Three lower bounds compared for a cosh-type well on the line

(a) A particle on the line has H = −d²/dx² + V with V = (1/4) cosh²x − 4 sech²x (ħ²/2m = 1). E₀ is its lowest energy. Bound E₀ by a solvable potential, by a factorization and by Temple's inequality.
(b) As in (a), with V = (1/4) cosh²x − 8 sech²x.

Bounds are rounded outwards (lower ones down, upper ones up), and energy variances are rounded up. Gaps, percentages and ratios of misses come from the rounded numbers as printed.

(a) The ground state has no node, so work among even states. Put y = sech²x ∈ (0, 1], so that y′ = −2y tanh x, tanh²x = 1 − y and V = 1/(4y) − 4y.

The Pöschl–Teller potential V₀ = −40y/9 has levels eₙ = −(5/3 − 2n)² for n < 5/6, and a continuum from 0. Since
  y(V − V₀ − 2/3) = 1/4 − 2y/3 + 4y²/9 = (4/9)(y − 3/4)² ≥ 0
min–max gives E₀ ≥ −25/9 + 2/3 = −19/9.

For real W(x), integrating ‖ψ′ + Wψ‖² by parts gives H = A†A + U, with A = d/dx + W and U = V + W′ − W². As A†A ≥ 0, E₀ ≥ inf U, and a number lies under U if the difference can be written with no negative term. With W = (a + by) tanh x, U = 1/(4y) − a² + (a² − 2ab + a − 2b − 4)y + (2ab − b² + 3b)y² + b²y³, and inf U is largest near a = 1.81 and b = −0.134. For W = (11/6 − y/6) tanh x,
  W′ = 13y/6 − y²/2 and W² = 121/36 − 143y/36 + 23y²/36 − y³/36
  U = 1/(4y) − 121/36 + 77y/36 − 41y²/36 + y³/36
  y(U + 25/12) = 1/4 − 23y/18 + 77y²/36 − 41y³/36 + y⁴/36 = (1 − y)[(y − 1/2)²(95/96 − y/36) + (3/32)(y − 1/6)²] ≥ 0
so E₀ ≥ −25/12 > −2.084.

Let E₁ be the next level in this sector. The Pöschl–Teller potential V₀ = −12y has levels eₙ = −(3 − 2n)² for n < 3/2, and a continuum from 0. Since
  y(V − V₀ − 14/5) = 1/4 − 14y/5 + 8y² = 8(y − 7/40)² + 1/200 ≥ 0
min–max gives E₁ ≥ −1 + 14/5 = 9/5. If E₁ ≥ ρ, then (H − E₀)(H − ρ) ≥ 0, so a state of mean energy η < ρ and variance σ² gives Temple's bounds η − σ²/(ρ − η) ≤ E₀ ≤ η.

For ψ = (1 − y/3)φ with φ = (sech x)^(5/2), (H + 2)ψ = (1/(4y) − 13/3 + 65y/6 − 83y²/12)φ. Averaging over the normalized φ², ⟨yⁿ⁺¹⟩/⟨yⁿ⟩ = (2n + 5)/(2(n + 3)), so ⟨1/y²⟩ = 8/3, ⟨1/y⟩ = 4/3, ⟨y⟩ = 5/6, ⟨y²⟩ = 35/48, ⟨y³⟩ = 21/32 and ⟨y⁴⟩ = 77/128. Then
  ‖ψ‖² = ⟨1 − 2y/3 + y²/9⟩ = 1 − 5/9 + 35/432 = 227/432
  (ψ, (H + 2)ψ) = ⟨1/(4y) − 53/12 + 221y/18 − 379y²/36 + 83y³/36⟩ = 1/3 − 53/12 + 1105/108 − 13265/1728 + 581/384 = −53/3456
  ‖(H + 2)ψ‖² = ⟨1/(16y²) − 13/(6y) + 871/36 − 7009y/72 + 6383y²/36 − 5395y³/36 + 6889y⁴/144⟩ = 1/6 − 26/9 + 871/36 − 35045/432 + 223405/1728 − 37765/384 + 530453/18432 = 3727/55296
so η = −2 + (−53/3456)/(227/432) = −3685/1816 and σ² = (3727/55296)/(227/432) − (53/1816)² < 0.128. Thus E₀ ≥ −3685/1816 − 0.128/(9/5 + 3685/1816) > −2.063.

So −2.063 ≤ E₀ ≤ −2.029, a gap of 2.0% of the zero-point energy (1.71). Numerically (uncertified) E₀ ≈ −2.0387. On the same scale the lower bounds −2.112, −2.084 and −2.063 miss it by 4.3%, 2.6% and 1.4%, and the upper by 0.57%. Here Temple's inequality comes 0.0453/0.0243 ≈ 1.9 times closer than the factorization.

(b) Put y = sech²x ∈ (0, 1], so that y′ = −2y tanh x, tanh²x = 1 − y and V = 1/(4y) − 8y.

The Pöschl–Teller potential V₀ = −3381y/400 has levels eₙ = −(49/20 − 2n)² for n < 49/40, and a continuum from 0. Since
  y(V − V₀ − 67/100) = 1/4 − 67y/100 + 181y²/400 = (181/400)(y − 134/181)² + 9/4525 ≥ 0
min–max gives E₀ ≥ −2401/400 + 67/100 = −2133/400.

With W = (a + by) tanh x, U = 1/(4y) − a² + (a² − 2ab + a − 2b − 8)y + (2ab − b² + 3b)y² + b²y³, and inf U is largest near a = 2.52 and b = −0.0813. For W = (63/25 − 2y/25) tanh x,
  W′ = 67y/25 − 6y²/25 and W² = 3969/625 − 4221y/625 + 256y²/625 − 4y³/625
  U = 1/(4y) − 3969/625 + 896y/625 − 406y²/625 + 4y³/625
  y(U + 531/100) = 1/4 − 2601y/2500 + 896y²/625 − 406y³/625 + 4y⁴/625 = (1 − y)[(y − 1/2)²(5701/23125 − 4y/625) + (361/925)(y − 66/95)²] ≥ 0
so E₀ ≥ −531/100 = −5.31.

The Pöschl–Teller potential V₀ = −12y has levels eₙ = −(3 − 2n)² for n < 3/2, and a continuum from 0. Since
  y(V − V₀ − 2) = 1/4 − 2y + 4y² = 4(y − 1/4)² ≥ 0
min–max gives E₁ ≥ −1 + 2 = 1.

For ψ = φ = (sech x)^(5/2), (H + 25/4)ψ = (1/(4y) + 3y/4)φ. Averaging over the normalized φ², ⟨yⁿ⁺¹⟩/⟨yⁿ⟩ = (2n + 5)/(2(n + 3)), so ⟨1/y²⟩ = 8/3, ⟨1/y⟩ = 4/3, ⟨y⟩ = 5/6 and ⟨y²⟩ = 35/48. Then
  (ψ, (H + 25/4)ψ) = ⟨1/(4y) + 3y/4⟩ = 1/3 + 5/8 = 23/24
  ‖(H + 25/4)ψ‖² = ⟨1/(16y²) + 3/8 + 9y²/16⟩ = 1/6 + 3/8 + 105/256 = 731/768
so η = −25/4 + 23/24 = −127/24 and σ² = 731/768 − (23/24)² = 77/2304. Thus E₀ ≥ −127/24 − (77/2304)/(1 + 127/24) = −25595/4832 > −5.2970.

So −5.2970 ≤ E₀ ≤ −5.2916, a gap of 0.22% of the zero-point energy (2.46). Numerically (uncertified) E₀ ≈ −5.29364. On the same scale the lower bounds −5.3325, −5.3100 and −5.2970 miss it by 1.6%, 0.67% and 0.14%, and the upper by 0.083%. Here Temple's inequality comes 0.01636/0.00336 ≈ 4.9 times closer than the factorization.